Finite-size gap criteria for a qutrit chain with a matrix-product ground state

On an infinite chain with the states |0⟩, |1⟩, |2⟩, Ω has amplitudes ⋯A(s₁)A(s₂)⋯, where
A(0) = [[0,3], [1,2]]
A(1) = [[1,0], [1,−1]]
A(2) = [[1,−1], [−1,0]]
In H = Σhᵢ, each h projects 2 adjacent sites on the kernel of their density matrix in Ω. Bound the bulk gap Δ.

All bounds are rounded outwards (lower ones down, upper ones up). The percentage width comes from the printed bounds, as does the percentage after “at least”, which is rounded down.

The entries of A(s₁)A(s₂) give the 2-site states that occur in Ω:
(1,1): 3|00⟩ + 3|01⟩ − 3|02⟩ + |11⟩ + |12⟩ − |20⟩ + 2|22⟩
(1,2): 6|00⟩ − 3|01⟩ + 3|10⟩ − |12⟩ + |20⟩ + |21⟩ − |22⟩
(2,1): 2|00⟩ + 3|01⟩ − |02⟩ − |10⟩ + 2|12⟩ − |21⟩ − |22⟩
(2,2): 7|00⟩ − 2|01⟩ − |02⟩ + |10⟩ + |11⟩ − |12⟩ − 3|20⟩ + |22⟩
They span 4 of 9 dimensions. Products of length 2 span all 2×2 matrices and 3 sites have exactly 4 zero-energy states. So on any longer stretch those differ only by their end indices, and Ω is the infinite chain's only one. The range of h is the orthogonal complement, spanned by these vectors:
|02⟩ + |10⟩ + |12⟩ − |21⟩ + |22⟩
|01⟩ + |02⟩ + |10⟩ + |11⟩ − |12⟩ − |21⟩
|01⟩ + |02⟩ + |10⟩ − |11⟩ − |20⟩ + |21⟩
|02⟩ + 2|11⟩ + |12⟩ + |21⟩
|00⟩ + |01⟩ + 2|02⟩ − |10⟩ − 2|11⟩ − |12⟩ + |20⟩ + 2|22⟩

H² is H plus anticommutators, and only those of overlapping terms can be negative. Projectors obey {h₁,h₂} ≥ −c(h₁ + h₂), where c² is the largest eigenvalue x < 1 of h₁h₂. Its distinct blocks with such an x above 0:
On the 27 states connected to |000⟩ h₁ and h₂ have ranks 15 and 15; x = 0.828
So c ≤ 0.91: H² ≥ (1 − 2c)H has coefficient −0.82 and fails.

Finite-size criteria. Let εₘ be the least nonzero level of m consecutive terms. Here ε₅ ≥ 0.0633, so for weights wⱼ the translates of (Σwⱼhⱼ)² sum to at least ε₅(Σwⱼ)²H/5, by Cauchy–Schwarz. That sum counts the products of terms n apart with weight qₙ = Σwⱼwⱼ₊ₙ. Compared with q₁H², it lacks only products of commuting terms, which are ≥ 0, and h² = h bounds its excess.
Knabe's flat weights: w = (1, 1, 1, 1, 1), q = (5, 4, 3, 2, 1), so 4H² + H ≥ (5²/5)·0.0633H, which is empty unless ε₅ > 1/5.
Gosset and Mozgunov's j(m + 1 − j): w = (5, 8, 9, 8, 5), q = (259, 224, 154, 80, 25), so 224H² + 35H ≥ (35²/5)·0.0633H, which is empty unless ε₅ > 1/7.

The transfer map E(X) = ΣA(s)XA(s)ᵀ is [[2,−1,−1,10], [0,−1,4,6], [0,4,−1,6], [3,1,1,5]] on X₁₁,X₁₂,X₂₁,X₂₂. From (x + 5)(x³ − 10x² − 11x + 120) = 0 its top eigenvalue is λ = 9.885, with left eigenvector L = [[1,0.2365], [0.2365,2.628]] and right R = [[1,0.8322], [0.8322,0.9549]]. The next in modulus is −5, so the correlation length is 1.47.

One site has density matrix [[0.8786,0.0735,−0.2068], [0.0735,0.0478,−0.0114], [−0.2068,−0.0114,0.0736]]. A single mode Σₓe^(ikx)(Oₓ − ⟨O⟩)Ω is orthogonal to Ω, so Δ is at most its energy f/S, where f and S are the Fourier sums over all x of ⟨O₀†HOₓ⟩ and of the connected Cₓ = ⟨O₀†Oₓ⟩. Cₓ and S come from unrounded values:
O | ⟨O⟩ | C₀, C₁, C₂ | f | k | S | Δ ≤
|0⟩⟨0| | 0.879 | 0.107, 0.0221, 0.0101 | 0.08523 + 0.009841 cos k | 0 | 0.1806 | 0.527
|0⟩⟨1| | 0.0735 | 0.0424, −0.0129, 0.0108 | 0.0268 + 0.00730 cos k | π | 0.126 | 0.155
|0⟩⟨2| | −0.207 | 0.0308, 0.000167, −0.000622 | 0.02960 + 0.005076 cos k | 2π/3 | 0.03308 | 0.819
|1⟩⟨0| | 0.0735 | 0.873, −0.0129, 0.0108 | 0.8367 + 0.4523 cos k | π | 0.9572 | 0.402
|1⟩⟨1| | 0.0478 | 0.0455, 0.00795, 0.00261 | 0.05968 + 0.0007020 cos k | 0 | 0.06973 | 0.866
|1⟩⟨2| | −0.0114 | 0.0735, −0.00816, 0.00255 | 0.08385 + 0.007605 cos k | π | 0.1017 | 0.750
|2⟩⟨0| | −0.207 | 0.836, 0.000167, −0.000622 | 0.6637 − 0.1078 cos k | 0 | 0.8363 | 0.665
|2⟩⟨1| | −0.0114 | 0.0476, −0.00816, 0.00255 | 0.03898 + 0.01168 cos k | π | 0.07584 | 0.360
|2⟩⟨2| | 0.0736 | 0.0682, 0.000282, 0.00296 | 0.0607 + 0.00168 cos k | π | 0.0742 | 0.796
Optimizing a plane wave of one tensor B that replaces the A's on 1, 2, 3, 4, 5 sites (8, 24, 72, 216, 648 parameters, 2 s) gives Δ ≤ 0.0603, 0.0514, 0.0509, 0.0507, 0.0507 at k = π.

The lower bounds from each length follow, but no length makes a finite-size criterion positive. A semidefinite program also finds a γ for which H² − γH splits into positive m-term pieces and positive distant products, so Δ ≥ γ.
m | largest matrix | εₘ ≥ | unknowns in the program | γ | seconds
2 | 27 | 0.0901 | 15 | fails (≈ −0.51) | <0.01
3 | 81 | 0.0793 | 276 | 0.00655 | 0.09
4 | 243 | 0.0675 | 3003 | 0.0444 | 8
5 | 729 | 0.0633 | – | not run | 0.4

So 0.0444 ≤ Δ ≤ 0.0507, a width of 12% of the upper bound. The level ε₅ exceeds Δ by at least 24%.

Multiplying A(2) by t and rebuilding h gives these brackets, from γ on 3 terms and B on 4 sites:
t | correlation length | Δ
1/3 | 1.23 | 0.00692 to 0.0176
1/2 | 1.27 | 0.0145 to 0.0312
1 | 1.47 | 0.00655 to 0.0507
2 | 3.01 | 0 to 0.0294
3 | 1.50 | 0 to 0.0312